Rydberg blockade on an 18-site patch of the kagome lattice, at detuning Δ = −1

18 atoms sit on a triangular grid of spacing 1 (dots are empty):
 .   .   1   .   .   .
   .   2   .   3   .
 4   5   6   7   8   9
  10   .  11   .  12
13  14  15  16  17   .
   .  18   .   .   .
A radius of 1.3 blockades 27 pairs. No such pair may be doubly excited. In units of half the Rabi frequency, H = −Σ σˣᵢ − Δk on the allowed configurations, where k counts excited atoms and Δ = −1. Bound the lowest energy E₀.

Bounds, including those on Hψ/ψ, ⟨k⟩ and the cliques' levels, are rounded outwards (lower ones down, upper ones up). Widths come from the printed bounds.

Keeping the blockade only inside the cliques {1,2}, {3}, {4,5,10}, {6,7,11}, {8,9,12}, {13}, {14,15,18}, {16,17} enlarges the space, which can only lower the energy. Each clique is then a superatom whose drive grows as √size, with lowest level −(−1 + √(1 + 4×3))/2 > −1.303, −(−1 + √(1 + 4×2))/2 = −1 and −(−1 + √(1 + 4×1))/2 > −0.619, so E₀ ≥ −4×1.303 − 2×1 − 2×0.619 = −8.45.

Off-diagonal elements are ≤ 0, so E₀ ≥ min Hψ/ψ for any ψ > 0 (Barta). The N(k) configurations with k excitations leave at most F(k) atoms free to be excited. Take ψ = 0.48ᵏ. Then Hψ/ψ (last column) is lowest for an excited set that leaves the most free:
k | N | such a set | its free atoms | F | −k/0.48 + k − 0.48F ≥
0 | 1 | {} | {1…18} | 18 | −8.64
1 | 18 | {1} | {3…18} | 16 | −8.77
2 | 126 | {1,3} | {4,5,6,9…18} | 13 | −8.41
3 | 439 | {1,3,9} | {4,5,6,10,11,13…18} | 11 | −8.53
4 | 813 | {1,3,9,17} | {4,5,6,10,11,13,14,15,18} | 9 | −8.66
5 | 800 | {1,3,4,6,9} | {13…18} | 6 | −8.3
6 | 399 | {1,3,4,6,9,13} | {15,16,17,18} | 4 | −8.42
7 | 90 | {1,3,4,6,9,13,17} | {15,18} | 2 | −8.55
8 | 7 | {1,3,4,6,9,13,15,17} | {} | 0 | −8.67
So this ψ gives E₀ ≥ −8.77. From above, ψ = 0.4ᵏ weights the rows by N×0.16ᵏ, mostly k = 0 (10.5%), k = 1 (30.2%), k = 2 (33.9%), k = 3 (18.9%) and k = 4 (5.6%). The unrounded weights give ⟨k⟩ ≥ 1.8177, so E₀ ≤ −(−1 + 2/0.4)⟨k⟩ ≤ −7.27.

Now let ψ be any function of k. Barta gives E₀ ≥ −8.54 if every ratio r(k) = ψ(k+1)/ψ(k) has F(k)r(k) ≤ 8.54 + k − k/r(k−1). Rounding each down:
  r(0) = 8.54/18 → 0.4744
  r(1) = (8.54 + 1 − 1/0.4744)/16 → 0.4645
  r(2) = (8.54 + 2 − 2/0.4645)/13 → 0.4795
  r(3) = (8.54 + 3 − 3/0.4795)/11 → 0.4803
  r(4) = (8.54 + 4 − 4/0.4803)/9 → 0.4679
  r(5) = (8.54 + 5 − 5/0.4679)/6 → 0.4756
  r(6) = (8.54 + 6 − 6/0.4756)/4 → 0.481
  r(7) = (8.54 + 7 − 7/0.481)/2 → 0.4934
and finally 8.54 + 8 − 8/0.4934 ≈ 0.33 ≥ 0. This is a tridiagonal eigenproblem with squared off-diagonals (k+1)F(k) = 18, 32, 39, 44, 45, 36, 28, 16. Rayleigh's upper bound replaces F(k) by its mean (k+1)N(k+1)/N(k), giving 18, 2²×126/18 ≈ 28.0, 3²×439/126 ≈ 31.4, 4²×813/439 ≈ 29.6, 5²×800/813 ≈ 24.6, 6²×399/800 ≈ 18.0, 7²×90/399 ≈ 11.1, 8²×7/90 ≈ 4.98.

Barta's and Rayleigh's bounds, each optimized separately, with parameters counted after symmetry and widths relative to the 7.3914 that driving provably gains:
  ψ(k), from the two tridiagonal eigenvalues (8 parameters): [−8.5395, −7.2886], 17%
  a factor per excited atom (18 parameters): [−8.1309, −7.3839], 10%
  × a function of k (25 parameters, 0.4 s): [−7.7843, −7.3855], 5.4%
  × a factor per free atom (37 parameters, 0.9 s): [−7.4265, −7.3913], 0.48%
  × pair factors at distance 2 in the blockade graph (64 parameters, 2 s): [−7.4163, −7.3913], 0.34%
  eigenvector (all 2693 configurations): [−7.3915, −7.3914]

Elsewhere ψ(k) gives [−4.01, −3.74] at Δ = −4, [−11.79, −9.70] at Δ = 0, [−21.96, −18.80] at Δ = 2 and [−160.80, −160.24] at Δ = 20. For large Δ the ends approach −8Δ − 16/Δ and −8Δ − 4.98/Δ.